Density-matrix conditions for a C₁₀H₁₀ hydrocarbon with one triangle in the Hubbard model

The molecule is C₁₀H₁₀, with the SMILES C=CC(C=C)=CC=C1C=C1. Its 10 carbons, numbered in that order, have one π orbital each, and the 10 bonds are 1–2–3–4–5, 6–7–8–9–10, 3–6 and 8–10. The Hamiltonian is H = −t Σ hᵢⱼ + U Σ nᵢ↑nᵢ↓, where hᵢⱼ = Σσ (c†ᵢσ cⱼσ + h.c.) hops along a bond. Here t = 1 and U = 2, so energies are in units of t.

We bound E₀, the lowest energy of this finite lattice model with 10 π electrons and any spin, by minimizing ⟨H⟩ under conditions that every two-electron density matrix obeys. The dual solutions are verified in interval arithmetic.

Bounds are rounded outwards (lower ones down, upper ones up, after a tiny safety margin that can shift even round values). Gaps, gains and their percentages come from the printed numbers.

The Hückel levels are −2.252, −1.946, −1 (twice), −0.104, 0.683, 1 (twice), 1.569 and 2.050, so 10 free electrons close a shell below a gap of 0.787. The best determinant found, which breaks spin symmetry with |n↑ − n↓| up to 0.23, gives E₀ ≤ −7.491 and a Lanczos vector of spin 0 over 63,504 determinants gives E₀ ≤ −8.237, a correlation energy of 0.746.

Averaged over spin rotations and the four permutations of the atoms that preserve H, the one- and two-electron density matrices have 1085 distinct entries, which fix ⟨H⟩ and are tied by ⟨Σnᵢ⟩ = 10 and ⟨c†c(Σnᵢ − 10)⟩ = 0. Condition D asks for ⟨A†A⟩ ≥ 0 for every combination A of products cc, which gives blocks of 55 singlet and 45 triplet pairs. Alone, it lets all 45 electron pairs take the ground state of two electrons with the one-body terms divided by 9. That energy is at least −0.4684 for a singlet and −0.4665 for a triplet, so E₀ ≥ 45×(−0.4684) = −21.0780. This puts 6.88 electrons in one orbital.

Q does the same for c†c†, and G for c†c less a constant, with 100 charge and 100 spin operators. T1 and T2 ask for ⟨A†A + AA†⟩ ≥ 0 with A made of ccc or of c†cc, in which three-electron terms cancel; T2 has 1000 spin-½ and 450 spin-3/2 operators. Symmetry splits the blocks further.

conditions | largest block | seconds | E₀ ≥ | gap/correlation energy
DQ | 32 | 1.8 | −9.651 | 190%
DG | 54 | 3.9 | −8.438 | 27%
DQG | 54 | 4.5 | −8.372 | 18%
DQG + T1 | 147 | 18 | −8.286 | 6.6%
DQG + T2 terms within a bond | 54 | 4.5 | −8.372 | 18%
DQG + T2 terms on any two atoms | 148 | 7.8 | −8.317 | 11%
DQG + T1 + T2 | 448 | 200 | −8.252 | 2.0%

The optima found violate the missing conditions by these lowest eigenvalues, for A with a unit vector of coefficients over distinct products of spin orbitals.

optimum | Q (singlet, triplet) | G (charge, spin) | T1 (spin ½, 3/2) | T2 (spin ½, 3/2)
D | −3.9, −3.9 | −18, −28 | −4.0, −4.0 | −28, −28
DQ | imposed | −0.38, −0.38 | −0.097, −0.037 | −0.47, −0.39
DG | −0.072, −0.0090 | imposed | −0.073, −0.015 | −0.085, −0.029
DQG | imposed | imposed | −0.014, −0.013 | −0.021, −0.014
DQG + T1 | imposed | imposed | imposed | −0.0074, −0.0054

A most violated T2 operator at the DQG optimum has 1%, 52% and 47% of its weight on one, two and three atoms. Of the 0.120 that T1 and T2 gain together, T1 alone brings 72% and T2 within bonds 0%. Taking one block out of DQG lowers its unrounded bound by 0.176 for G's spin block, 0.051 for G's charge block, 0.045 for Q's singlets, 0.032 for D's singlets and 0.003 for Q's triplets, and by under 0.001 for D's triplets. Some of the uncertified optimal moments compare with the symmetry-averaged trial state's as follows.

moment | DQ | DQG | all five | trial state
⟨n₁⟩ | 1.041 | 1.053 | 1.049 | 1.049
⟨n₂⟩ | 1.018 | 1.026 | 1.022 | 1.022
⟨n₃⟩ | 1.062 | 1.083 | 1.084 | 1.086
⟨n₆⟩ | 1.017 | 1.023 | 1.021 | 1.020
⟨n₇⟩ | 1.103 | 1.135 | 1.146 | 1.150
⟨n₁↑n₁↓⟩ | 0.107 | 0.166 | 0.170 | 0.171
⟨n₂↑n₂↓⟩ | 0.095 | 0.175 | 0.179 | 0.180
⟨n₃↑n₃↓⟩ | 0.128 | 0.216 | 0.235 | 0.239
⟨n₆↑n₆↓⟩ | 0.102 | 0.175 | 0.187 | 0.190
⟨n₇↑n₇↓⟩ | 0.152 | 0.247 | 0.267 | 0.271
⟨h₁₂⟩ | 1.661 | 1.576 | 1.606 | 1.615
⟨h₂₃⟩ | 0.776 | 0.876 | 0.848 | 0.840
⟨h₃₆⟩ | 1.296 | 1.209 | 1.271 | 1.285
⟨h₆₇⟩ | 1.024 | 1.131 | 1.097 | 1.089
⟨h₇₈⟩ | 1.350 | 1.254 | 1.315 | 1.328
⟨S₁·S₂⟩ | −0.891 | −0.424 | −0.427 | −0.429
⟨S₂·S₃⟩ | −0.220 | −0.134 | −0.108 | −0.102
⟨S₃·S₆⟩ | −0.572 | −0.231 | −0.246 | −0.247
⟨S₆·S₇⟩ | −0.353 | −0.203 | −0.173 | −0.168
natural occupation 4 | 1.925 | 1.903 | 1.909 | 1.911
natural occupation 5 | 1.924 | 1.817 | 1.858 | 1.873
natural occupation 6 | 0.075 | 0.152 | 0.123 | 0.111
natural occupation 7 | 0.075 | 0.105 | 0.100 | 0.098

As U varies, the first three rungs give these lower bounds.

U | best determinant | trial spin | E₀ ≤ | DQ | DG | DQG | last gap/correlation energy
−4 | −24.562 | 0 | −25.912 | −180.001 | −26.337 | −26.194 | 21%
1 | −10.038 | 0 | −10.220 | −10.778 | −10.272 | −10.252 | 18%
2 | −7.491 | 0 | −8.237 | −9.651 | −8.438 | −8.372 | 18%
4 | −4.290 | 0 | −5.531 | −8.218 | −6.025 | −5.918 | 31%
8 | −2.225 | 0 | −3.135 | −6.623 | −3.724 | −3.628 | 54%
16 | −1.122 | 0 | −1.630 | −4.973 | −2.045 | −2.004 | 74%